Temple's inequality for the three-state quantum Potts model on an open chain of three sites

The bonds ⟨ij⟩ are 1–2, 2–3. Each site has one of three colours. A bond with equal colours has energy J, and each change of one site's colour has amplitude −h. Enclose the lowest eigenvalue E₀ for
  (a) J = −6; h = 1
  (b) J = −4; h = 1
  (c) J = −4; h = 1 on site 2 and 2 elsewhere

Bounds on energies and overlaps are rounded outwards (lower ones down, upper ones up). Percentages come from the rounded numbers as printed.

(a) No off-diagonal element is positive, so by Perron–Frobenius some ground state is nonnegative and has every symmetry. Up to the site permutation (1 3), and renaming the colours, the amplitudes (with their weights) are ψ₁ on AAA (3), ψ₂ on AAB (12), ψ₃ on ABA (6), ψ₄ on ABC (6). The weight w counts the configurations that share an amplitude. H is symmetric for the squared norm Σ wψ², and ⟨H⟩ = Σ wψ(Hψ)/Σ wψ². On the amplitudes, H acts as
  (Hψ)₁ = −12ψ₁ − 4ψ₂ − 2ψ₃
  (Hψ)₂ = −ψ₁ − 8ψ₂ − ψ₃ − 2ψ₄
  (Hψ)₃ = −ψ₁ − 2ψ₂ − ψ₃ − 2ψ₄
  (Hψ)₄ = −4ψ₂ − 2ψ₃

Delete row and column 1. What is left maps (5, 2, 3) to (−48, −18, −24), so none of its levels is below the smallest entry-by-entry ratio of the second vector to the first (Barta). By interlacing, the second level of these equations is at least β = −48/5. Then ⟨(H − E₀)(H − β)⟩ ≥ 0 gives E₀ ≥ ⟨H⟩ − σ²/(β − ⟨H⟩), for a state of variance σ² with ⟨H⟩ < β (Temple), while E₀ ≤ ⟨H⟩.

ψ = (4, 1, 1, 0) has Hψ = (−54, −13, −7, −6), and
  ⟨ψ|ψ⟩ = 48 + 12 + 6 = 66
  ⟨ψ|Hψ⟩ = −648 − 156 − 42 = −846
  ⟨Hψ|Hψ⟩ = 8748 + 2028 + 294 + 216 = 11286
So ⟨H⟩ = −846/66 = −141/11 ≤ −12.8181 and σ² = 11286/66 − (846/66)² ≈ 6.6942. In terms of the three sums, Temple's bound is (β⟨ψ|Hψ⟩ − ⟨Hψ|Hψ⟩)/(β⟨ψ|ψ⟩ − ⟨ψ|Hψ⟩), so E₀ ≥ [−(48/5)·(−846) − 11286]/[−(48/5)·66 + 846] = −879/59 ≥ −14.8984.

ψ = (13, 3, 2, 1) has Hψ = (−172, −41, −23, −16), and
  ⟨ψ|ψ⟩ = 507 + 108 + 24 + 6 = 645
  ⟨ψ|Hψ⟩ = −6708 − 1476 − 276 − 96 = −8556
  ⟨Hψ|Hψ⟩ = 88752 + 20172 + 3174 + 1536 = 113634
So ⟨H⟩ = −8556/645 = −2852/215 ≤ −13.2651 and σ² = 113634/645 − (8556/645)² ≈ 0.2134. Then E₀ ≥ [−(48/5)·(−8556) − 113634]/[−(48/5)·645 + 8556] ≥ −13.3234. This state's squared overlap with the ground state is at least (β − ⟨H⟩)/(β − E₀) (Eckart), and so by the lower bound at least 0.984.

Hence −13.3234 ≤ E₀ ≤ −13.2651, a gap of 4.6% of the trial energy's depth below the best unsymmetrized configuration (at −12). Numerically (uncertified) E₀ ≈ −13.2843, so the lower bound has 67% of the slack.

(b) Now
  (Hψ)₁ = −8ψ₁ − 4ψ₂ − 2ψ₃
  (Hψ)₂ = −ψ₁ − 6ψ₂ − ψ₃ − 2ψ₄
  (Hψ)₃ = −ψ₁ − 2ψ₂ − ψ₃ − 2ψ₄
  (Hψ)₄ = −4ψ₂ − 2ψ₃

Delete row and column 1. What is left maps (3, 2, 2) to (−24, −12, −16), so β = −8.

ψ = (4, 2, 1, 1) has Hψ = (−42, −19, −11, −10), and
  ⟨ψ|ψ⟩ = 48 + 48 + 6 + 6 = 108
  ⟨ψ|Hψ⟩ = −504 − 456 − 66 − 60 = −1086
  ⟨Hψ|Hψ⟩ = 5292 + 4332 + 726 + 600 = 10950
So ⟨H⟩ = −1086/108 = −181/18 ≤ −10.0555 and σ² = 10950/108 − (1086/108)² ≈ 0.2747. Then E₀ ≥ [−8·(−1086) − 10950]/[−8·108 + 1086] = −377/37 ≥ −10.1892.

ψ = (15, 6, 4, 3) has Hψ = (−152, −61, −37, −32), and
  ⟨ψ|ψ⟩ = 675 + 432 + 96 + 54 = 1257
  ⟨ψ|Hψ⟩ = −6840 − 4392 − 888 − 576 = −12696
  ⟨Hψ|Hψ⟩ = 69312 + 44652 + 8214 + 6144 = 128322
So ⟨H⟩ = −12696/1257 = −4232/419 ≤ −10.1002 and σ² = 128322/1257 − (12696/1257)² ≈ 0.0711. Then E₀ ≥ [−8·(−12696) − 128322]/[−8·1257 + 12696] = −4459/440 ≥ −10.1341. This state's squared overlap with the ground state is at least 0.984.

Hence −10.1341 ≤ E₀ ≤ −10.1002, a gap of 1.6% of the trial energy's depth below the best unsymmetrized configuration (at −8). Numerically E₀ ≈ −10.1069, so the lower bound has 80% of the slack.

(c) Now
  (Hψ)₁ = −8ψ₁ − 8ψ₂ − 2ψ₃
  (Hψ)₂ = −2ψ₁ − 7ψ₂ − 2ψ₃ − 3ψ₄
  (Hψ)₃ = −ψ₁ − 4ψ₂ − ψ₃ − 4ψ₄
  (Hψ)₄ = −6ψ₂ − 4ψ₃

Delete row and column 2. What is left maps (3, 1, 1) to (−26, −8, −4), so β = −26/3.

ψ = (3, 2, 1, 1) has Hψ = (−42, −25, −16, −16), and
  ⟨ψ|ψ⟩ = 27 + 48 + 6 + 6 = 87
  ⟨ψ|Hψ⟩ = −378 − 600 − 96 − 96 = −1170
  ⟨Hψ|Hψ⟩ = 5292 + 7500 + 1536 + 1536 = 15864
So ⟨H⟩ = −1170/87 = −390/29 ≤ −13.4482 and σ² = 15864/87 − (1170/87)² ≈ 1.4887. Then E₀ ≥ [−(26/3)·(−1170) − 15864]/[−(26/3)·87 + 1170] = −1431/104 ≥ −13.7597.

ψ = (5, 3, 2, 2) has Hψ = (−68, −41, −27, −26), and
  ⟨ψ|ψ⟩ = 75 + 108 + 24 + 24 = 231
  ⟨ψ|Hψ⟩ = −1020 − 1476 − 324 − 312 = −3132
  ⟨Hψ|Hψ⟩ = 13872 + 20172 + 4374 + 4056 = 42474
So ⟨H⟩ = −3132/231 = −1044/77 ≤ −13.5584 and σ² = 42474/231 − (3132/231)² ≈ 0.0388. Then E₀ ≥ [−(26/3)·(−3132) − 42474]/[−(26/3)·231 + 3132] = −1533/113 ≥ −13.5664. This state's squared overlap with the ground state is at least 0.998.

Hence −13.5664 ≤ E₀ ≤ −13.5584, a gap of 0.14% of the trial energy's depth below the best unsymmetrized configuration (at −8). Numerically E₀ ≈ −13.56136, so the lower bound has 63% of the slack.